Four neutrons in the 0h11/2 shell with an attraction in J = 10 pairs alone: bounds on the lowest I = 0 level

Four neutrons occupy one j = 11/2 orbit, a finite basis of 12 states. In MeV,
H = −n₁₀,
where n_J counts the pairs of angular momentum J = 0, 2, …, 10. The lowest level thus has as many J = 10 pairs as its quantum numbers permit. Bound E, the lowest of the two levels with total spin I = 0.

After allowing for any numerical error, bounds are rounded outwards (lower ones down, upper ones up), and the certificate's collected terms down. Gaps and percentages come from the printed numbers.

⟨H⟩ depends only on the mean n_J ≥ 0, so minimizing it under any conditions that every state obeys bounds E from below. There are 4·3/2 = 6 pairs, so E ≥ 6·(−1) = −6. Written as a sum over pairs, I² fixes X = 6 n₂ + 20 n₄ + 42 n₆ + 72 n₈ + 110 n₁₀ at I(I + 1) + 4·2·j(j + 1) = 286. These sum rules give −2.600, at n₀ = 17/5 and n₁₀ = 13/5.

The square of the rank-k multipole operator (k = 2, …, 11) can't be negative. Recoupled into pairs, it is G_k = 4 + 2 Σ R_k(J) n_J ≥ 0, with R_k(J) = −12{11/2 11/2 J; 11/2 11/2 k} (a 6j symbol). With v particles unpaired (the seniority), the quasi-spin Casimir gives n₀ = (4 − v)(10 − v)/24. The levels divide into 1 with v = 0 and 1 with v = 4, so n₀ ≤ 5/3.

Of these 11 inequalities the minimum violates six. Each step imposes the violated one that raises the bound most. Only the closest runners-up are named, and bounds come from the unrounded minima.
1. G₃ = 4 − (6006 n₀ + 3198 n₂ − 1058 n₄ − 2730 n₆ + 294 n₈ + 2574 n₁₀)/3003 is −5.03 there. Imposing G₃ ≥ 0 gives E ≥ −2.221, at n₂ ≈ 2.42, n₄ ≈ 1.36 and n₁₀ ≈ 2.22. In its place, G₁₁ (which was −2.8) would give −2.336, G₅ (which was −4.5) would give −2.473 and n₀ ≤ 5/3 would give −2.500.
Now all 11 hold. For a certificate, subtract the conditions with rounded multipliers, collect terms, and give all 6 pairs the lowest coefficient:
H ≥ H − 0.097 G₃ + 0.0098 (X − 286)
≥ −3.1908 + 0.1940 n₀ + 0.1620 n₂ + 0.1618 n₄ + 0.3234 n₆ + 0.7150 n₈ + 0.1611 n₁₀
≥ −3.1908 + 6·0.1611 ≥ −2.225. The unrounded certificate, which isn't printed, proves the stronger −2.221.
Leaving out one group at a time, the linear program falls to −2.500 without the odd-rank G_k, and can spare seniority or the even-rank G_k.

Trial states in this sector bound E from above. The one of seniority 0, with n_J ≈ 1.67, 0.33, 0.60, 0.87, 1.13, 1.40, gives E ≤ −1.399. One of greatest G₂, with n_J ≈ 1.34, 0.06, 2.02, 0.53, 0.09, 1.97, gives E ≤ −1.972. The best I = 0 vector in 33 determinants (30 ms), with n_J ≈ 1.17, 0.02, 2.40, 0.41, 0.005, 2.00, gives E ≤ −2.002. The best vector's excess of 0.223 MeV over −2.225 comes from the certificate's terms (multiplier times value in the unrounded state), led by 0.097·1.15 for G₃ (50%), 0.1623·0.413 for n₆ (30%) and 0.0329·1.17 for n₀ (17%).

For O of the form a†a†a† (T1) or a†a†a (T2), the three-body terms of O†O + OO† ≥ 0 cancel, which leaves 28 matrix conditions on the n_J, of size ≤ 6. Step 1 violates nine, above all T2 at rank 17/2. That one implies −71 n₀ − 47 n₂ + 32 n₄ + 121 n₆ + 83 n₈ − 13 n₁₀ ≥ 0, where step 1 has −99, and this cut alone gives −2.059. With all 28, a minimum (uncertified) has n_J ≈ 1.22, 0.14, 2.15, 0.45, 0.00, 2.03.
conditions | E ≥ | gap | time
sum rules | −2.600 | 60% | <1 ms
linear program | −2.221 | 22% | <1 ms
+ T1 | −2.221 | 22% | 20 ms
+ T2 | −2.029 | 2.7% | 50 ms
Gaps to the upper bound are shares of the 1 MeV spread of the pair energies. So −2.029 ≤ E ≤ −2.002 MeV, with the lower bound from the T2 row, whose own certificate isn't printed.

Nearby spins have these numbers of levels, two lower bounds and upper bound.
I | levels | linear program | + T1, T2 | E ≤
0 | 2 | −2.23 | −2.03 | −2.00
2 | 3 | −2.28 | −2.08 | −1.99
3 | 1 | −2.34 | −2.11 | −0.94
4 | 4 | −2.42 | −2.19 | −2.00
5 | 2 | −2.52 | −2.25 | −1.12
6 | 4 | −2.64 | −2.33 | −2.01
7 | 2 | −2.78 | −2.42 | −1.62
8 | 4 | −2.93 | −2.53 | −2.29
A further trial vector, of unrestricted spin, puts the ground state at or below −3.74. Run on all 15 possible spins, listed or not, the linear program leaves 12 ≤ I ≤ 16 for it, the least bound among the rest being −3.52 at I = 11. Adding T1 and T2 proves that I = 16, the least bound among the rest being −3.52 at I = 11, where only the linear program was run.